Two-mode Rabi model with a Stark term: lowest level of a sector

A doublet (σz = ±1, σ₊ = σ₋† = |↑⟩⟨↓|) couples to untruncated oscillators a and b. In units of a's quantum,
H = a†a + b†b + 2.5σz + 0.5σz a†a + 0.2(ab + a†b†)(σ₊ + σ₋).
Enclose the lowest energy E among the states that H connects to |0,1,↓⟩ (no quanta in a, one in b).

Bounds are rounded outwards (lower ones down, upper ones up). Gaps, misses and percentage errors come from the printed numbers.

abσ₊ annihilates |0,1,↓⟩, and a†b†σ₊ and a†b†σ₋ alternately generate |0,1,↓⟩, |1,2,↑⟩, |2,3,↓⟩, |3,4,↑⟩, |4,5,↓⟩, …. In this chain d(n) = ⟨n|H|n⟩ and β(n) = ⟨n−1|H|n⟩², counting sites from 0.
|2j,2j+1,↓⟩: d(2j) = 2j + (2j+1) − 2.5 − 0.5(2j) = 3j − 1.5, β(2j) = 0.04(2j+1)(2j).
|2j+1,2j+2,↑⟩: d(2j+1) = (2j+1) + (2j+2) + 2.5 + 0.5(2j+1) = 5j + 6, β(2j+1) = 0.04(2j+2)(2j+1).
Thus d = −1.5, 6, 1.5, 11, 4.5, 16, 7.5, 21, … and β = 0, 0.08, 0.24, 0.48, 0.8, 1.2, 1.68, 2.24, ….

For any weight q > 0, a link can lower the energy by at most qψ(n)² + (β/q)ψ(n−1)², by a completed square. So H ≥ diag R, with R(n) = d(n) − q(n) − β(n+1)/q(n+1) and q(0) = 0. The weights q(2j) = 0.1(2j+1) and q(2j+1) = 2(2j+2) give, for n ≥ 1,
R(2j) = 3j − 1.5 − 0.1(2j+1) − 0.02(2j+1) = 2.76j − 1.62,
R(2j+1) = 5j + 6 − 2(2j+2) − 0.4(2j+2) = 0.2j + 1.2.
So R = −1.52, 1.2, 1.14, 1.4, 3.9, … and E ≥ R(0) = −1.52.

Now keep sites 0 to 3 exact. For the tail, q(2j) = 0.8(2j+1) and q(2j+1) = 2(2j+2) give, for n ≥ 1,
R(2j) = 3j − 1.5 − 0.8(2j+1) − 0.02(2j+1) = 1.36j − 2.32,
R(2j+1) = 5j + 6 − 2(2j+2) − 0.05(2j+2) = 0.9j + 1.9.
Beyond site 3, R(n) ≥ R(4) = 0.4 ≥ x = −1.5109, so there the pivots of H − x, eliminated inwards by p(n) = d(n) − x − β(n+1)/p(n+1), are at least q(n). From q(4) = 4, rounding down:
p(3): 12.5109 − 0.8/4 → 12.3109
p(2): 3.0109 − 0.48/12.3109 → 2.9719
p(1): 7.5109 − 0.24/2.9719 → 7.4301
p(0): 0.0109 − 0.08/7.4301 → 0.0001
All are positive, so E ≥ −1.5109. The state ψ = (50, −2) has Σψ² = 2504 and Σdψ² = −3750 + 24 = −3726, and the links subtract 2(100√0.08) ≥ 56.56, so ⟨H⟩ ≤ (−3726 − 56.56)/2504 ≤ −1.5106.

The coupling lowers the level by S = d(0) − E ≈ 0.0108. Each row is a separate certificate, whose pivots keep more digits than the worked ones.
last site kept | lower (pivots) | upper (chain cut there) | gap/S | time
1 | −1.51080 | −1.51065 | 0.014 | 4 ms
2 | −1.5107680 | −1.5107656 | 2.2e-4 | 4 ms
3 | −1.510767150 | −1.510767124 | 2.4e-6 | 4 ms

The bound −1.52 misses by 85% of S, of which 44% is ⟨R⟩ − R(0) and 56% the dropped squares. Uncertified, ⟨a†a⟩ ≈ 0.00153, ⟨b†b⟩ ≈ 1.00 and ⟨σz⟩ ≈ −0.997.

Second-order perturbation theory about site 0 gives −1.5 − 0.08/7.5 ≈ −1.5106667, which is too high by 0.93% of S. Fourth order adds (0.08/7.5²)(0.08/7.5 − 0.24/3) ≈ −0.0000986, and the sum, −1.5107653, is too high by 0.017% of S. Without the odd links (rotating-wave approximation) the lowest level is the unpaired |0,1,↓⟩, at −1.5, which is too high by 100% of S.

With the couplings scaled by λ, new round weights, and the miss and S taken from each row's upper bound:
λ | bound from the least R | E | its miss/S
0.25 | −1.501250 | [−1.500668, −1.500667] | 87%
0.5 | −1.50500 | [−1.50268, −1.50267] | 87%
1.5 | −1.5450 | [−1.5246, −1.5245] | 84%
2 | −1.5800 | [−1.5444, −1.5443] | 81%
3 | −1.6800 | [−1.6057, −1.6056] | 70%